Rotating before bounding: a Kitaev–Γ model on a triangle

Each site has a spin ½ with Pauli matrices X, Y, Z, and a string is a product of these. Enclose the lowest eigenvalue E₀ of
  H = −4X₁X₂ − 4Z₁Z₃ − 4Y₂Y₃ + Y₁Z₂ + Z₁Y₂ + X₁Y₃ + Y₁X₃ + X₂Z₃ + Z₂X₃

Bounds, including intermediate ones, are rounded outwards (lower ones down, upper ones up). Percentages come from the rounded numbers as printed.

A sum Σ aP of mutually anticommuting strings squares to Σ a², so it is at least −√(Σ a²). Splitting the terms into such groups,
  −4X₁X₂ − 4Z₁Z₃ − 4Y₂Y₃ ≥ −√(16 + 16 + 16) = −4√3
  Z₁Y₂ + Y₁X₃ + X₂Z₃ ≥ −√(1 + 1 + 1) = −√3
  Z₂X₃ + X₁Y₃ ≥ −√(1 + 1) = −√2
  Y₁Z₂ ≥ −1
and E₀ ≥ −1 − √2 − 5√3 ≥ −11.0745.

A unitary U = exp(iθG/2) keeps the spectrum but changes this bound, so G and θ can be chosen to improve it. A string P that anticommutes with G becomes U†PU = cP + i·sPG, where c = cos θ and s = sin θ. G = Z₁X₂X₃ with c = 0.96, s = 0.28 sends
  −4X₁X₂ → −3.84X₁X₂ − 1.12Y₁X₃, −4Z₁Z₃ → −3.84Z₁Z₃ + 1.12X₂Y₃, Z₁Y₂ → 0.96Z₁Y₂ + 0.28Z₂X₃, Y₁X₃ → 0.96Y₁X₃ − 0.28X₁X₂, X₂Z₃ → 0.96X₂Z₃ − 0.28Z₁Y₃, Z₂X₃ → 0.96Z₂X₃ − 0.28Z₁Y₂
and gives H′ = −4.12X₁X₂ − 0.16Y₁X₃ − 3.84Z₁Z₃ + 1.12X₂Y₃ − 4Y₂Y₃ + Y₁Z₂ + 0.68Z₁Y₂ + 1.24Z₂X₃ + X₁Y₃ + 0.96X₂Z₃ − 0.28Z₁Y₃.
G = X₁Z₂Y₃ with c = 0.6, s = 0.8 sends
  −4.12X₁X₂ → −2.472X₁X₂ − 3.296Y₂Y₃, 1.12X₂Y₃ → 0.672X₂Y₃ + 0.896X₁Y₂, −4Y₂Y₃ → −2.4Y₂Y₃ + 3.2X₁X₂, Y₁Z₂ → 0.6Y₁Z₂ + 0.8Z₁Y₃, 1.24Z₂X₃ → 0.744Z₂X₃ − 0.992X₁Z₃, −0.28Z₁Y₃ → −0.168Z₁Y₃ + 0.224Y₁Z₂
and gives H″ = 0.728X₁X₂ − 5.696Y₂Y₃ − 0.16Y₁X₃ − 3.84Z₁Z₃ + 0.672X₂Y₃ + 0.896X₁Y₂ + 0.824Y₁Z₂ + 0.632Z₁Y₃ + 0.68Z₁Y₂ + 0.744Z₂X₃ − 0.992X₁Z₃ + X₁Y₃ + 0.96X₂Z₃.

Grouping again,
  0.728X₁X₂ + 0.896X₁Y₂ + 0.744Z₂X₃ + 0.632Z₁Y₃ ≥ −1.512
  0.824Y₁Z₂ − 0.992X₁Z₃ − 3.84Z₁Z₃ + 0.672X₂Y₃ − 5.696Y₂Y₃ ≥ −7.022
  0.68Z₁Y₂ + 0.96X₂Z₃ + X₁Y₃ ≥ −1.545
  −0.16Y₁X₃ ≥ −0.16
so E₀ ≥ −10.239.

For an upper bound, use the original H and take the state (unnormalized, with Z = 1 on ↑):
  (2 + 6i)|↑↑↑⟩ + (−1 − 3i)|↑↓↑⟩ + (2 − 2i)|↑↓↓⟩ + (−1 − 3i)|↓↑↑⟩ + 7|↓↑↓⟩ + (3 + 2i)|↓↓↑⟩ + (2 + 5i)|↓↓↓⟩ on sites 1, 2 and 3, with ⟨X₁X₂⟩ = 28/53, ⟨X₁Y₃⟩ = −34/53, ⟨Y₁Z₂⟩ = −14/53, ⟨Y₁X₃⟩ = −62/159, ⟨Z₁Y₂⟩ = −28/53, ⟨Z₁Z₃⟩ = 97/159, ⟨X₂Z₃⟩ = −86/159, ⟨Y₂Y₃⟩ = 92/159, ⟨Z₂X₃⟩ = −18/53
This gives ⟨H⟩ = −4·(28/53) − 4·(97/159) − 4·(92/159) − 14/53 − 28/53 − 34/53 − 62/159 − 86/159 − 18/53 = −1522/159 ≤ −9.5723.

Hence −10.239 ≤ E₀ ≤ −9.5723, a gap of 7.0% of the trial energy's depth below the spectrum's mean (at 0). Numerically (uncertified) E₀ ≈ −9.6603, so the lower bound has 87% of the slack.